A ±J spin glass on the Shastry–Sutherland lattice, repeating every 24 sites

The infinite Shastry–Sutherland lattice has sites (1,−2), (−2,−1), (2,1), (−1,2), repeated with periods (6,0) and (0,6), with metric R² = x² + y². Spins σ = ±1 have H = −Σ J σσ′, with bonds on the pairs at R² = 8 and those at 10. The couplings have periods (18,0) and (0,12). A cell's sites are a (1,−2), b (7,−2), c (13,−2), d (−2,−1), e (4,−1), f (10,−1), g (2,1), h (8,1), i (14,1), j (−1,2), k (5,2), l (11,2), m (1,4), n (7,4), o (13,4), p (−2,5), q (4,5), r (10,5), s (2,7), t (8,7), u (14,7), v (−1,8), w (5,8), x (11,8). Two letters name a bond, which may cross into the next cell. Unless listed, J = 1.

Sample 1: J = −1 on ad, ae, as, av, be, bh, bt, bw, cu, di, dj, ew, hn, ij, jp, kn, mq, ms, nq, nr, qw, sv, tw, tx, ux.
Sample 2: J = −1 on cf, ek, fh, fl, fx, gk, hn, ij, lo, mq, op, qw, rt, rx, uv.
Sample 3: J = −1 on av, be, bh, cd, cf, cx, eg, ek, ew, gk, gm, hl, jp, lr, pu, pv, sv, tx.
Sample 4: J = −1 on bt, cf, ci, cu, gm, hl, il, io, jp, op, ou, pu, pv, rx, tw, tx.

Bound each sample's ground-state energy per cell, E₀, over all configurations of the infinite lattice.

Per cell, E = −S + 2W, where S is the sum of the strengths |J|, and W is that sum over the broken (positive) terms. A loop with a negative product of J is frustrated: it must break a bond. If such loops are weighted so that those through each term add to at most its strength, their total weight is at most W. Those tried here repeat no letter, and loops must close in the infinite lattice.

Sample 1 has S = 60. Its shortest candidates have 3 terms (aeg, asv, bew, bfh, btw, cdi, dij, jmp, nrt, qsw, rtx), and the best weights give W ≥ 8. Breaking ae, as, bf, bw, di, jm, qs, rt in every cell would pay for these, but gives cdvu no break. Allowing up to 4, 5, 6, 7 terms (21, 45, 115, 237 candidates) gives 11, 23/2, 23/2, 12.
The certificate puts weight 1 on asv, aeg, dij, jmp, nrt, qsw, cdvu, gkqm, orxu; 1/2 on btw, bew, bflh, bhfxt, bekhlf, ekhfxtw. So E₀ ≥ −60 + 2·12 = −36.
Setting σ = +1 only on a, b, g, j, m, n, t breaks bf, bt, cu, di, eg, ew, gk, mp, qw, rt, sv, ux, so W = 12 and E₀ = −36. The shortest loops proved 67% of W. A ground state can break terms with spare strength only at zero density, and here these are ad, cf, ci, cx, gj, hn, il, io, kn, lo, lr, ms, nq, op, pu, pv.

Sample 2 has S = 60. Its shortest candidates have 3 terms (bfh, dij, hkn, ilo, lor, mqs, nrt, opu, puv, qsw), and the best weights give W ≥ 7. Breaking bf, di, hk, lo, nr, pu, qs in every cell would pay for these, but gives cdvu no break. Allowing up to 4 terms (20 candidates) gives 9.
The certificate puts weight 1 on dij, ilo, mqs, puv, bfxt, bekh, hlrn, nqwt, orxu. So E₀ ≥ −60 + 2·9 = −42.
Setting σ = −1 only on f, k, n, o, q, r breaks bf, hk, ij, io, lr, nt, ou, qs, uv, so W = 9 and E₀ = −42. The shortest loops proved 78% of W.

Sample 3 has S = 60. Its shortest candidates have 3 terms (adv, aeg, bfh, cdi, cux, egk, fhl, gjm, jmp, lor, opu, rtx), and the best weights give W ≥ 9. Breaking ad, cd, cu, eg, fh, jm, lo, op, rt in every cell would pay for these, but gives aews no break. Allowing up to 4 terms (24 candidates) gives 10.
The certificate puts weight 1 on adv, cux, cdi, egk, fhl, gjm, lor, opu, rtx, aews. So E₀ ≥ −60 + 2·10 = −40.
Setting σ = +1 only on a, b, d, f, g, i, j, l, o, u, v, and reversing all spins with each step of (0,12), breaks ae, ci, dv, ek, fh, jm, op, or, tx, ux, so W = 10 and E₀ = −40. The shortest loops proved 90% of W.

Sample 4 has S = 60. Its shortest candidates have 3 terms (cdi, cfx, cux, fhl, gjm, jmp, opu), and the best weights give W ≥ 5. Breaking cd, cx, fh, jm, op in every cell would pay for these, but gives bflh no break. Allowing up to 4, 5, 6 terms (17, 39, 95 candidates) gives 15/2, 47/6, 8.
The certificate puts weight 1 on cdi, cfx, fhl, gjm, opu, mpvs, btnqsw, knrtwq. So E₀ ≥ −60 + 2·8 = −44.
Setting σ = +1 only on c, l, o, p, r, t breaks cd, cx, fl, gm, mp, nr, nt, op, so W = 8 and E₀ = −44. The shortest loops proved 63% of W.

All this took 2 s.